3-state Potts model on the spinel cation lattice, with J₁, J₂ and J₄

The infinite spinel cation lattice has sites (1,1,−3), (3,−1,−1) of type A and (0,0,0), (2,2,0), (2,0,2), (0,2,2) of type B, repeated with periods (4,4,0), (4,0,4) and (0,4,4), with metric R² = x² + y² + z². Each site has one of 3 colours s, and H = Σ J δ(sᵢ, sⱼ), counting each pair once, with couplings labelled by symmetry class.

class | R² | example | pairs per site
1 | 8 | (0,0,0) to (2,2,0), B–B | 2
2 | 11 | (−3,1,1) to (0,0,0), A–B | 4
4 | 24 | (0,0,0) to (4,−2,2), B–B | 4

Bound the ground-state energy per site, E₀, for (J₁, J₂, J₄) = (6, −1, −2), (10, 3, 1), (8, −6, −1) and (3, 2, −1).

With spatial averages P = ⟨δ(sᵢ, sⱼ)⟩, the energy per site is E = 2J₁P₁ + 4J₂P₂ + 4J₄P₄. An inequality that holds in every state of a small cluster can be averaged over all the cluster's symmetry images. That makes it a linear constraint on these moments in any configuration, periodic or not. Below, a, b, c, … are the values on a cluster's sites, in order, and brackets give the classes of their pairs. Each step adds a constraint that the last optimum violates, and minimizes E again. The steps were picked from a wider search, with the final certificate known.

For (6, −1, −2), E = 12P₁ − 4P₂ − 8P₄. Term by term, E ≥ −12 at the moments (P₁, P₂, P₄) = (0, 1, 1).
On the triangle a (0,0,0), b (2,2,0), c (4,−2,2) [ab in class 1; ac, bc in 4], weights 1, 1, −1 give ⟨Σ N²⟩ = 3 + 2P₁ − 4P₄ ≥ 1, or L₁ = 1 + P₁ − 2P₄ ≥ 0. Here N is the total weight of the sites of one colour, and 3 integers with a given sum have the least Σ N² when as equal as possible. It was −1 at the last optimum; now linear programming gives E ≥ −8 at (0, 1, 1/2).
On the triangle a (0,0,0), b (−3,1,1), c (0,2,2) [ac in 1; ab, bc in 2], weights 1, −1, 1 give ⟨Σ N²⟩ = 3 + 2P₁ − 4P₂ ≥ 1, or L₂ = 1 + P₁ − 2P₂ ≥ 0. It was −1; now E ≥ −6 at (0, 1/2, 1/2).
On the regular tetrahedron a (0,0,0), b (2,2,0), c (2,0,2), d (0,2,2) [all pairs in class 1], unit weights give ⟨Σ N²⟩ = 4 + 12P₁ ≥ 4+1+1, or L₃ = −1 + 6P₁ ≥ 0. It was −1; now E ≥ −5 at (1/6, 7/12, 7/12).
On the tetrahedron a (3,−1,−1), b (0,0,0), c (2,2,0), d (2,0,2) [bc, bd, cd in 1; ab, ac, ad in 2], weights −1, 1, 1, 1 give ⟨Σ N²⟩ = 4 + 6P₁ − 6P₂ ≥ 1+1, or L₄ = 1 + 3P₁ − 3P₂ ≥ 0. It was −1/4; now E ≥ −14/3 at (1/6, 1/2, 7/12).
The certificate is E + 14/3 = 4L₁ + (2/3)L₃ + (4/3)L₄, in which no term is negative. From above, a search of periodic cells suggests colour 1 at (2,4,−2), (0,0,0), (4,−2,2), (−2,2,4); colour 2 at (−2,0,−2), (4,4,0), (0,2,2), (2,−2,4); otherwise colour 3, with periods (8,0,0), (0,8,0), (0,0,8) (24-site cell). Per cell 8 of 48, 48 of 96 and 56 of 96 pairs are alike, which matches the optimum, so E₀ = −14/3.
Relative to the ordering energy (a uniformly random configuration’s energy minus this one’s), 14/3, the gap went 157%, 71%, 29%, 7.1%, 0, and dropping one constraint reopens it to 71% (L₁), 14% (L₃) or 7.1% (L₄). For general couplings the multipliers are −2J₄ on L₁, (J₁ + 2J₂ + J₄)/3 on L₃ and −4J₂/3 on L₄. Varying J₄ alone, the proof holds for −4 ≤ J₄ ≤ 0. Above 0 the structure is beaten by colour 1 at (2,2,0); colour 2 at (2,0,2); otherwise colour 3, with periods (4,4,0), (4,0,4), (0,4,4) (6-site cell), with moments (1/6, 1/2, 1/6).

For (10, 3, 1), E = 20P₁ + 12P₂ + 4P₄. With L₁ to L₄, E ≥ 10/3 at (1/6, 0, 0).
On the sites of L₄, unit weights give ⟨Σ N²⟩ = 4 + 6P₁ + 6P₂ ≥ 4+1+1, or L₅ = −1 + 3P₁ + 3P₂ ≥ 0. It was −1/2; now E ≥ 16/3 at (1/6, 1/6, 0).
On the tetrahedron a (−2,−2,0), b (0,0,0), c (2,0,2), d (0,2,2) [ab, bc, bd, cd in 1; ac, ad in 4], unit weights give ⟨Σ N²⟩ = 4 + 8P₁ + 4P₄ ≥ 4+1+1, or L₆ = −1 + 4P₁ + 2P₄ ≥ 0. It was −1/3; now E ≥ 6 at (1/6, 1/6, 1/6).
On a (0,−2,−2), b (3,−1,−1), c (0,0,0), d (2,2,0), e (2,0,2) [ac, cd, ce, de in 1; ab, bc, bd, be in 2; ad, ae in 4], unit weights give ⟨Σ N²⟩ = 5 + 8P₁ + 8P₂ + 4P₄ ≥ 4+4+1, or L₇ = −1 + 2P₁ + 2P₂ + P₄ ≥ 0. It was −1/6; now E ≥ 20/3 at (1/6, 1/6, 1/3).
The certificate is E − 20/3 = (4/3)L₃ + (4/3)L₅ + 4L₇. Take colour 1 at (1,1,−3), (−2,0,−2), (6,0,−2), (0,6,−2), (3,−1,−1), (1,−3,1), (0,−6,2), (−6,0,2), (0,2,2), (−2,4,2), (−1,−1,3), (4,0,4), (0,6,6), (0,0,8); colour 2 at (2,0,−6), (0,2,−6), (0,−2,−2), (−1,3,−1), (0,8,0), (−3,1,1), (4,−2,2), (2,0,2), (−5,3,3), (0,4,4), (1,9,5), (0,−2,6), (−2,0,6), (6,0,6); otherwise colour 3, with periods (4,4,8), (4,4,−8), (8,−8,0) (48-site cell). Per cell 16 of 96, 32 of 192 and 64 of 192 pairs are alike, which matches the optimum, so E₀ = 20/3.
Relative to the ordering energy, 12 − 20/3 = 16/3, the gap went 63%, 25%, 13%, 0, and dropping one constraint reopens it to 13% (L₃), 9.4% (L₅) or 13% (L₇). The simpler choice of colour 1 at (2,0,2), (3,3,3); colour 2 at (0,0,0), (0,2,2); otherwise colour 3, with periods (4,4,0), (4,0,4), (0,4,4) (6-site cell) has moments (1/6, 1/4, 1/6), so the certificate's nonzero term is L₅ = 1/4, and it lies (4/3)·(1/4) = 1/3 above the lower bound.

For (8, −6, −1), E = 16P₁ − 24P₂ − 4P₄. With L₁ to L₇, E ≥ −40/3 at (1/3, 2/3, 2/3).
The certificate is E + 40/3 = 2L₁ + 10L₂ + (4/3)L₄. Take colour 1 at (4,2,−2), (0,0,0), (−2,4,2), (2,−2,4); otherwise colour 2, with periods (8,0,0), (0,8,0), (0,0,8) (24-site cell). Per cell 24 of 48, 72 of 96 and 72 of 96 pairs are alike, and the moments are (1/2, 3/4, 3/4), so −40/3 ≤ E₀ ≤ −13. The gap, (4/3)·(1/4) = 1/3, comes from L₄ = 1/4. The search did not close it.
Relative to the ordering energy, −4 + 13 = 9, the gap is 3.7%, and dropping one constraint widens it to 19% (L₁), 41% (L₂) or 7.4% (L₄). The simpler choice of colour 1 everywhere has moments (1, 1, 1), so the certificate's nonzero term is L₄ = 1, and it lies (4/3)·1 = 4/3 above the lower bound.

For (3, 2, −1), E = 6P₁ + 8P₂ − 4P₄. With L₁ to L₇, E ≥ −2/3 at (1/3, 0, 2/3).
The certificate is E + 2/3 = 2L₁ + (4/3)L₅ + 4P₂. Take colour 1 where 2x + y ≡ 0, 6 mod 8; colour 2 for 2, 4; otherwise colour 3 (12-site cell). Per cell 8 of 24, 0 of 48 and 32 of 48 pairs are alike, which matches the optimum, so E₀ = −2/3.
Relative to the ordering energy, 10/3 + 2/3 = 4, dropping one constraint reopens the gap to 33% (L₁) or 13% (L₅). As P₁ = 1/3 + (1/3)L₅ − P₂, any configuration within ε of E₀ has 1/3 − (1/4)ε ≤ P₁ ≤ 1/3 + (1/4)ε.

The searches whose results were kept took 0.1 s, with candidate clusters and inequalities already listed.